Zero-point energy of FZnCl with the exact kinetic energy

In FZnCl, let ρ₁ and ρ₂ be the vectors from the central Zn to F and Cl, in units of 1.748 and 2.087 Å, and θ the angle between them. Put uᵢ = 1/|ρᵢ|, zᵢ = 1 − uᵢ and d = cos θ + 1. With the commonest isotopes and the centre of mass removed, in cm⁻¹,

H = −0.2904∇₁² − 0.1107∇₂² − (0.2938∇₁ + 0.2461∇₂)² + V₁ + V₂ + (0.2904u₁² + 0.1107u₂²)(32700d − 3200d²) + W,
V₁ = 299000z₁² − 346000z₁³ + 10000000z₁⁶,
V₂ = 281000z₂² − 375000z₂³ + 20000000z₂⁶,
W = −1800z₁z₂.

The potential was fitted to B3LYP/def2-TZVPP gradients near equilibrium, except for the sixth powers, which were added to keep each Vᵢ above most of its quadratic term. The rounded numbers define H. Bound the lowest of its levels E₀ ≤ E₁ ≤ … with zero angular momentum. All claims are about this model, not about experiment.

Bounds, including any figure marked "at least", are rounded outwards (lower ones down, upper ones up), and the coefficients of inequalities in the safe direction. Gaps and percentages come from the printed bounds.

Three steps lead to a solvable operator below H. The term with the sum of gradients is the central Zn atom's kinetic energy, which is nonnegative and is dropped. By Sturm's theorem V₁ ≥ 245000z₁² and V₂ ≥ 233000z₂². And completing squares, −1800z₁z₂ ≥ −716z₁² − 1140z₂².

At zero angular momentum ψ depends only on the lengths ρᵢ and on c = cos θ, and on ρ₁ρ₂ψ each −∇ᵢ² acts as −∂²/∂ρᵢ² + uᵢ²L², with L² = −∂_c(1 − c²)∂_c. What is left therefore separates, since both bonds see the same angular operator L² + 32700d − 3200d². Its lowest levels λ are at least 255.13, 765.01 and 1273.3, as found in Legendre polynomials with the potential among high degrees replaced by its minimum.

Each bond is then a Kratzer problem k(−∂²/∂ρ² + λu²) + Dz², with levels D(1 − g/n²) for g = D/k and n = v + ½ + √(g + λ + ¼), v = 0, 1, …. For Zn–F, k = 0.2904 and D = 245000 − 716 = 244284, so g ≈ 841198 and the lowest has n − √g ≈ 0.639211 and an energy of at least 340.14. For Zn–Cl, k = 0.1107 and D = 233000 − 1140 = 231860, so g ≈ 2094490 and the lowest has n − √g ≈ 0.588228 and an energy of at least 188.36. Adding the two bonds' energies at the same λ, for quanta (v₁, v₂, angular), gives E₀ ≥ 528.5 from (0, 0, 0), E₁ ≥ 732.51 from (0, 0, 1), E₂ ≥ 848.2 from (0, 1, 0) and E₃ ≥ 935.67 from (0, 0, 2) (200 ms).

That bound on E₀ is 153.9 under the best upper bound below, or 23% of E₀. In the best trial state below (uncertified), the central atom's kinetic energy accounts for 96.3 of it, the lowered stretching curves for 47.3 and the cross terms for 1.0; the other 9.3 is gained by relaxing the state.

Temple's inequality needs a bound on E₁ above E₀ ≈ 682.4, and 732.51 leaves a margin of only 50. Call the separable operator H₀. The levels of H₀ + t(H − H₀) rise with t, so a lower bound at one t holds at all larger t, and for H. If at some t a level's Ritz value is under the known bound on the next, Lehmann's method bounds that level and all lower ones from below. Starting from the separable state (0, 1, 0), with 520 functions (25 s):

t | known | Ritz value of the level beneath, at this t | new bounds
0.46 | E₂ ≥ 848.2 | 837.1 | E₁ ≥ 837.1

Now take ρ₁^892.2 exp(−891ρ₁) ρ₂^1282.2 exp(−1281ρ₂) (1 − cos θ)^194 times a polynomial in ρ₁, ρ₂ and cos θ. All integrals are rational multiples of its norm (3.2 s). The Ritz energy ε is an upper bound, and with E₁ ≥ 837.1 and the variance σ², Temple's lower bound is ε − σ²/(837.1 − ε), provided that the denominator is positive.

degree | functions | ε | σ² | Temple's bound | gap/E₀
0 | 1 | 688 | 5961 | 647 | 6.0%
2 | 10 | 682.6 | 282.5 | 680.7 | 0.28%
4 | 35 | 682.410 | 10.04 | 682.344 | 0.0097%
6 | 84 | 682.4055 | 0.2300 | 682.4039 | 0.00023%
8 | 165 | 682.405383 | 0.003685 | 682.405358 | 3.7×10⁻⁶%
10 | 286 | 682.405382 | 4.401×10⁻⁵ | 682.405380 | 2.9×10⁻⁷%

So 682.405380 ≤ E₀ ≤ 682.405382 for FZnCl. The harmonic frequencies of this H are 690.08, 409.11, 134.79 and 134.79, and half their sum, 684.385, is too high by at least 1.9. The best state has ⟨z₁⟩ = 0.00240, ⟨z₂⟩ = 0.00170 and ⟨d⟩ = 0.0051, uncertified.

Gaps and ratios use the printed bounds unless stated. Intermediate decimals and uncertified values are each rounded from full precision, but the half sum and the gain from relaxing use the printed ones. The final lower bound is the row of degree 10.